Stark shift of 2-amino-1,3,5-triazine at 1 kV/cm

Treat 2-amino-1,3,5-triazine (SMILES Nc1ncncn1) as a rigid rotor with principal axes a, b and c, ignoring nuclear spin. Its calculated dipole (B3LYP/def2-SVPD) is 2.56 D along the a axis. With no angular momentum about the field, a state is a function of the field's direction n = (x, y, z) in the frame (a, b, c). In GHz, with its rounded rotational constants, a coupling of 0.5034 per D·kV/cm and L = −i n×∇ on the unit sphere,

H = 6.3 L_x² + 2.9 L_y² + 1.99 L_z² − 1.29x.

Bound its lowest eigenvalue E, and how well 1 kV/cm orients the dipole. All claims are about this model, not about experiment.

Bounds, including derived ones and any figure marked "at least", are rounded outwards (lower ones down, upper ones up). Gaps and percentages come from the printed bounds.

The field term alone gives E ≥ −1.29. To use the kinetic energy, take Barta's bound E ≥ min Hψ/ψ with ψ = exp(k·n). The linear part of this local energy is (4.89k_x − 1.29)x, when k_y = k_z = 0, and the rest is −6.3(n×k)_x² − 2.9(n×k)_y² − 1.99(n×k)_z². Cancelling the linear part, with k ≈ (0.264, 0, 0), proves E ≥ −0.2019. The better choice k = (0.24, 0, 0) has

Hψ/ψ ≈ −0.1164x − 0.11462y² − 0.16704z².

Add 0.1671(x² + y² + z² − 1), which is zero, and complete the squares:

0.1671(x − 0.3483)² + 0.05248y² + 6×10⁻⁵ z² − 0.18737.

Done in exact fractions, this gives E ≥ −0.1874.

From above, k = (0.26, 0, 0) has |⟨n⟩| = coth 2|k| − 1/(2|k|) = 0.1702871, with |k| = 0.2600000, and energy (0.1702871/0.2600000)(2.445·0.26² − 1.29·0.26). Hence E ≤ −0.11141.

For a convergent ladder, keep the spherical harmonics up to J, and within the rest replace the field term by its minimum, −1.29. That lowers H and leaves only shell J + 1 coupled; higher shells lie above 1.99(J + 2)(J + 3) − 1.29. At J = 0 the coupled levels solve E = −1.29²/[3(3.600 − E)], the rest of shell 1 lies at 7.000 and 7.910, and the bound is the least of all these.

J | lower | Ritz (upper) | gap/|E| | time
0 | −0.15 | 0 | 134% | 4 ms
1 | −0.11165 | −0.11091 | 0.66% | 3 ms
2 | −0.11157917 | −0.11157846 | 0.00064% | 3 ms
3 | −0.11157914 | −0.11157913 | 9.0×10⁻⁶% | 5 ms

So the exponentials miss E by 68% from below and 0.15% from above, and the ladder passes them at J = 0 and J = 2. Second-order perturbation theory, −(1.29²/4.89)/3 = −0.11344, is too low by at least 0.0018. Harmonic libration about the field, with quanta 2.266 and 2.735, gives half their sum less 1.29, or 1.2105, too high by at least 1.3.

E is concave in the field, and its slope against the relative field is −1.29⟨cos⟩, for the angle between dipole and field. At 0.99 and 1.01 kV/cm it is at least −0.109394 and −0.113786, against at most −0.111579 midway. So (−0.109394 + 0.111579)/0.01 ≤ 1.29⟨cos⟩ ≤ (−0.111579 + 0.113786)/0.01, and for 2-amino-1,3,5-triazine ⟨cos⟩ lies in [0.1693, 0.1711]. The next eigenvalue of this H, 4.89 above E without a field, lies in [4.955694, 4.955695] by the last row's matrices, which is 5.06727 to 5.06728 above it.

Gaps and ratios use the printed bounds unless stated. Intermediate decimals and uncertified values are each rounded from full precision, but the libration estimate uses the printed ones. The comparisons with E use the table's best bounds, which are tighter than the worked exponentials'.